Is there a complete gap above band 1 of a square lattice with plane group p4mm?

An atom in the infinite continuum has H = −∇² + V with

V = −5 (cos 2x cos y + cos x cos 2y).

Lengths are in units of a/2π and energies of (2πħ/a)²/2m, for a square of side a. Reciprocal vectors G = (h, j) have integer entries, and |G|² = h² + j². Bound Δ = min E₂(k) − max E₁(k), over the whole Brillouin zone of the primitive cell.

Bounds are rounded outwards (lower ones down, upper ones up), and squared distances are rounded up. Percentages and bounds on Δ come from the printed numbers, unless marked “before rounding” or “by slope”.

Term by term, V ≥ v = −(5×2) = −10. Treated as separate oscillators (uncertified), the wells give Δ ≈ 2.5.

well at (in units of π) | per primitive cell | V | curvatures κ | quanta √(2κ) | lowest level
(0, 0) | 1 | −10.0 | 25.0, 25.0 | 7.07, 7.07 | −2.9
(0.42, 1) | 4 | −5.6 | 9.38, 18.8 | 4.33, 6.13 | −0.4

Symmetry and time reversal leave 1/8 of the zone, a triangle with corners Γ = (0, 0), X = (1/2, 0) and M = (1/2, 1/2), where |k|² ≤ 1/2. Plane waves up to a cutoff give upper bounds. On the rest H(k) ≥ d(G) = (|G| − |k|max)² − 10. If every d exceeds −1.4, subtracting Σ V|G⟩⟨G|V/(d + 1.4) over them (Schur) gives a lower matrix, whose levels below −1.4 are lower bounds at every k. Where a coarse search puts the edges, the two matrices give:

G² up to | waves | least d | E₁ at M | E₂ at Γ
2 | 9 | (√4 − 0.707)² − 10 ≈ −8.3 | ≤ −0.87, no lower bound | ≤ −0.33, no lower bound
5 | 21 | (√8 − 0.707)² − 10 ≈ −5.5 | ≤ −2.48, no lower bound | ≤ −1.23, no lower bound
13 | 45 | (√16 − 0.707)² − 10 ≈ 0.8 | [−4.76, −3.39] | [−1.93, −1.54]
29 | 97 | (√32 − 0.707)² − 10 ≈ 14.5 | [−3.632, −3.617] | [−1.5942, −1.5931]
53 | 177 | (√58 − 0.707)² − 10 ≈ 37.7 | [−3.62527, −3.62519] | [−1.59366, −1.59365]

With 177 waves, the symmetry points and corners show that Δ ≤ −1.59 + 3.63 = 2.04:

k | levels for V = 0 | E₁ | E₂
Γ | 0, 1 (×4) | [−3.63, −3.62] | [−1.60, −1.59]
X | 1/4 (×2) | [−3.63, −3.62] | [−1.54, −1.53]
M | 1/2 (×4) | [−3.63, −3.62] | [−1.46, −1.45]

In between, use that H(k) − |k|² is affine in k. Cut the domain into six cells and freeze the lowest state of each centre. Its energy is at least E₁ and convex in k, so the corners prove E₁ ≤ −3.59:

corners | top Ritz value there
Γ, (1/4, 0), (1/4, 1/4) | −3.59, −3.61, −3.59
(1/4, 0), (3/8, 1/8), (1/4, 1/4) | −3.60, −3.61, −3.60
(1/4, 0), X, (3/8, 1/8) | −3.60, −3.60, −3.61
(1/4, 1/4), X, (1/2, 1/4) | −3.59, −3.59, −3.61
(1/4, 1/4), (1/2, 1/4), (3/8, 3/8) | −3.60, −3.60, −3.61
(3/8, 3/8), (1/2, 1/4), M | −3.61, −3.60, −3.60

For E₂, cut the domain afresh, and in each cell add to the lower matrix a large multiple of the projector on the centre's lowest state. That has rank one, so the least eigenvalue μ is still at most E₂. For any point c, μ − |k − c|² is concave in k, so its least value at the corners bounds the whole cell. With rounded entries this gives E₂ ≥ −1.61:

corners | μ there | c | squared distance to c | least difference
Γ, (1/8, 0), (1/16, 1/16) | −1.60, −1.59, −1.60 | (0.03, 0.03) | 0.01, 0.01, 0.01 | −1.61
(1/16, 1/16), (1/8, 0), (1/8, 1/8) | −1.60, −1.59, −1.59 | (1/16, 1/16) | 0, 0.01, 0.01 | −1.60
(1/8, 0), (1/4, 0), (1/8, 1/8) | −1.59, −1.58, −1.59 | (0.15, 0.06) | 0.01, 0.02, 0.01 | −1.60
(1/8, 1/8), (1/4, 0), (1/4, 1/4) | −1.59, −1.58, −1.55 | (0.17, 0.08) | 0.01, 0.02, 0.04 | −1.60
(1/4, 0), X, (1/4, 1/4) | −1.58, −1.54, −1.55 | (0.29, 0.06) | 0.01, 0.05, 0.04 | −1.59
(1/4, 1/4), X, M | −1.55, −1.54, −1.46 | (0.4, 0.17) | 0.03, 0.04, 0.12 | −1.58

Conversely, E₁ ≥ −3.62527 at M and E₂ ≤ −1.59365 at Γ, so Δ ≤ 2.03162. The slack is the distance to that, as a share of its size. Now bisect the worst cell repeatedly, each half keeping its parent's bound if that is better. Here the corner values and distances aren't rounded. For comparison, the last column uses only that √(E + 10) has slope at most 1 in k, with at least as many cells.

cells | max E₁ ≤ | min E₂ ≥ | Δ ≥ | slack | time | Δ ≥, by slope
1 + 1 | −3.48 | −1.66 | 1.82 | 10% | 21 ms | −1.97
6 + 6 | −3.590 | −1.596 | 1.994 | 1.9% | 0.1 s | 0.07
24 + 24 | −3.6166 | −1.5937 | 2.0229 | 0.43% | 0.6 s | 1.07
100 + 24 | −3.6231 | −1.5937 | 2.0294 | 0.11% | 1.1 s | 1.58
400 + 24 | −3.62481 | −1.59366 | 2.03115 | 0.023% | 2.9 s | 1.82

So 2.03115 ≤ Δ ≤ 2.03162, and the gap is complete. Before rounding, the cutoff's uncertainty in the two levels behind the upper bound makes up 16% of this interval. Discarding the cells whose bounds rule them out puts the minimum within 0.0056 of Γ, up to symmetry. The oscillator estimate is about 1.2 times the gap.

The same proof at other depths gives:

V scaled by | max E₁ | min E₂ | Δ
0.25 | [0.19, 0.20] | [0.09, 0.10] | [−0.11, −0.09]
0.5 | [−0.76, −0.75] | [−0.31, −0.30] | [0.44, 0.46]
0.75 | [−2.10, −2.08] | [−0.93, −0.92] | [1.15, 1.18]
1 | [−3.62527, −3.62481] | [−1.59366, −1.59365] | [2.03115, 2.03162]

The gap opens between 0.25 and 0.5 times this depth.